Five protons in the 0g9/2 shell with a schematic force: bounds on the lowest I = 7/2 level

Five protons occupy one j = 9/2 orbit, a finite basis of 10 states. In MeV,
H = n₀ + 3 n₂ + 3 n₆ + 3 n₈,
where n_J counts the pairs of angular momentum J = 0, 2, …, 8. Bound E, the lowest of the two levels with total spin I = 7/2.

Bounds are rounded outwards (lower ones down, upper ones up). Gaps and percentages come from the printed numbers.

⟨H⟩ depends only on the mean n_J ≥ 0, so minimizing it under any conditions that every state obeys bounds E from below. There are 5·4/2 = 10 pairs, so E ≥ 10·0 = 0. Written as a sum over pairs, I² fixes X = 6 n₂ + 20 n₄ + 42 n₆ + 72 n₈ at I(I + 1) + 5·3·j(j + 1) = 63/4 + 1485/4 = 387. These sum rules give 10.78, at n₄ = 333/52 and n₈ = 187/52.

The square of the rank-k multipole operator (k = 2, …, 9) can't be negative. Recoupled into pairs, it is G_k = 5 + 2 Σ R_k(J) n_J ≥ 0, with R_k(J) = −10{9/2 9/2 J; 9/2 9/2 k} (a 6j symbol). With v particles unpaired (the seniority), the quasi-spin Casimir gives n₀ = (5 − v)(7 − v)/20. The levels divide into 1 with v = 3 and 1 with v = 5, so n₀ ≤ 2/5.

Of these 9 inequalities the minimum violates two. Each step imposes the violated one that raises the bound most. Bounds come from the unrounded minima.
1. G₄ = 5 + (2574 n₀ + 39 n₂ − 1051 n₄ + 984 n₆ − 1116 n₈)/1287 is −3.35 there. Imposing G₄ ≥ 0 gives E ≥ 13.36, at n₀ ≈ 1.197, n₄ ≈ 4.747 and n₈ ≈ 4.056. In its place, G₈ (which was −0.58) would give 11.17.
2. Imposing n₀ ≤ 2/5 gives E ≥ 14.05, at n₀ = 2/5, n₄ ≈ 5.05, n₆ ≈ 1.39 and n₈ ≈ 3.16. In its place, G₇ (which was −0.015) would give 13.38.
Now all 9 hold. The linear program's multipliers give a certificate, in which no term after the first is negative in this sector. Using Σ n_J = 10,
H = 10051/715 + (189/65) n₂ + (27/25) G₄ + (124/143) (2/5 − n₀) + (42/715) (X − 387) ≥ 10051/715.
Leaving out one group at a time, the linear program falls to 10.78 without the even-rank G_k and to 13.38 without seniority, and can spare the odd-rank G_k.

Trial states in this sector bound E from above. The one of seniority 3, with n_J ≈ 0.40, 2.35, 1.66, 2.10, 3.50, gives E ≤ 24.23. One of greatest G₂, with n_J ≈ 0.40, 2.35, 1.66, 2.10, 3.50, gives E ≤ 24.23. The best I = 7/2 vector in 16 determinants (20 ms), with n_J ≈ 0, 0.89, 3.09, 3.77, 2.24, gives E ≤ 20.72. The best vector's excess of 6.67 MeV over 14.05 comes from the certificate's terms (multiplier times value in the unrounded state), led by (27/25)·3.44 for G₄ (56%), (189/65)·0.894 for n₂ (39%) and (124/143)·0.400 for (2/5 − n₀) (5%).

For O of the form a†a†a† (T1) or a†a†a (T2), the three-body terms of O†O + OO† ≥ 0 cancel, which leaves 22 matrix conditions on the n_J, of size ≤ 5. Step 2 violates eleven, above all T2 at rank 7/2. That one implies 196 n₀ + 284 n₂ − 48 n₄ + 37 n₆ − 23 n₈ ≥ 0, where step 2 has −185, and this cut alone gives 15.85. With all 22, a minimum (uncertified) has n_J ≈ 0.40, 0.54, 4.14, 1.76, 3.15.
conditions | E ≥ | gap | time
sum rules | 10.78 | 350% | <1 ms
linear program | 14.05 | 235% | <1 ms
+ T1 | 16.35 | 154% | 20 ms
+ T2 | 16.77 | 139% | 40 ms
Gaps to the upper bound are shares of the 2.84 MeV of binding below 23.56, the mean energy of all states. So 16.77 ≤ E ≤ 20.72 MeV, with the lower bound from the T2 row, whose own certificate isn't printed.

Adding ⟨H⟩ ≤ 20.72 and extremizing each n_J encloses its mean in the true lowest state.
J | linear program | + T1, T2
0 | 0.00 to 0.40 | 0.00 to 0.40
2 | 0.00 to 2.30 | 0.46 to 1.80
4 | 2.82 to 5.20 | 2.82 to 4.20
6 | 0.19 to 5.28 | 1.42 to 4.11
8 | 1.47 to 4.29 | 2.06 to 3.54
An average state has n₄ = 2, so the lowest one has at least 1.4 times as many J = 4 pairs.